A bound from hypervirial identities for a cubic potential in two dimensions

A particle in two dimensions has H = −∇² + V with V = 9r³ + 9r² − r/2 (ħ²/2m = 1). E₀ is its lowest energy with angular momentum ℓ = 1. Bound E₀ from below using only the relations between the moments of an eigenstate.

Bounds are rounded outwards (lower ones down, upper ones up). Gaps and percentages come from the rounded numbers as printed.

Writing ψ = re^(iθ)f(r) makes f a radial function in 4 dimensions, with ∇²f = f″ + 3f′/r and weight r³.

In an eigenstate the commutator of H with rⁿ⁺¹ d/dr averages to zero. Eliminating f′² by the equation of motion leaves E⟨rⁿ⟩ = ⟨rⁿV + rⁿ⁺¹V′/(2n + 2)⟩ − (n(n − 2)(n + 2)/(4(n + 1)))⟨rⁿ⁻²⟩. A combination of these reads E⟨w⟩ = ⟨wU⟩, and if its weight w(r) is positive then E ≥ inf U.

Here
  n = 1: E⟨r⟩ = ⟨63r⁴/4 + 27r³/2 − 5r²/8 + 3/(8r)⟩
The weight w = r gives wU = 63r⁴/4 + 27r³/2 − 5r²/8 + 3/(8r), and
  r²(U − 199/48) = 63r⁵/4 + 27r⁴/2 − 5r³/8 − 199r²/48 + 3/8 = (r − 1/3)²(63r³/4 + 24r² + 109r/8 + 109/48) + 53/432 ≥ 0
so E₀ ≥ 199/48 > 4.14.

Add
  n = 2: E⟨r²⟩ = ⟨27r⁵/2 + 12r⁴ − 7r³/12⟩
  n = 3: E⟨r³⟩ = ⟨99r⁶/8 + 45r⁵/4 − 9r⁴/16 − 15r/16⟩
The weight w = r³ − 2r² + 4r/3 = r(r − 1)² + r/3 gives wU = 99r⁶/8 − 63r⁵/4 − 57r⁴/16 + 115r³/6 − 5r²/6 − 15r/16 + 1/(2r), and
  r²(3r² − 6r + 4)(U − 6) = 297r⁷/8 − 189r⁶/4 − 171r⁵/16 + 79r⁴/2 + 67r³/2 − 429r²/16 + 3/2 = (r − 2/5)²[(r − 1)²(297r³/8 + 567r²/10 + 10783r/320 + 75/8) + 3047r²/320 + 10217r/320] + 19057r⁵/1600 + 339r⁴/8000 ≥ 0
so E₀ ≥ 6.

Upper bound. The mean energy of any trial state is at least E₀. The state f = e^(−a²r²/2) has ⟨rⁿ⁺²⟩/⟨rⁿ⟩ = (n + 4)/(2a²) and ⟨r⟩ = 3√π/(4a), and kinetic energy 2a². So ⟨H⟩ = 2a² + 135√π/(8a³) + 18/a² − 3√π/(8a), which has a minimum near a = 2.10, and a = 2 gives E₀ ≤ 8 + 135√π/64 + 9/2 − 3√π/16 = 25/2 + 123√π/64 < 15.91.

So 6.00 ≤ E₀ ≤ 15.91, a gap of 63% of the height above the bottom of the well (15.8). Numerically (uncertified) E₀ ≈ 15.801. On the same scale the lower bounds 4.14 and 6.00 miss it by 74% and 62%, and the upper by 0.69%.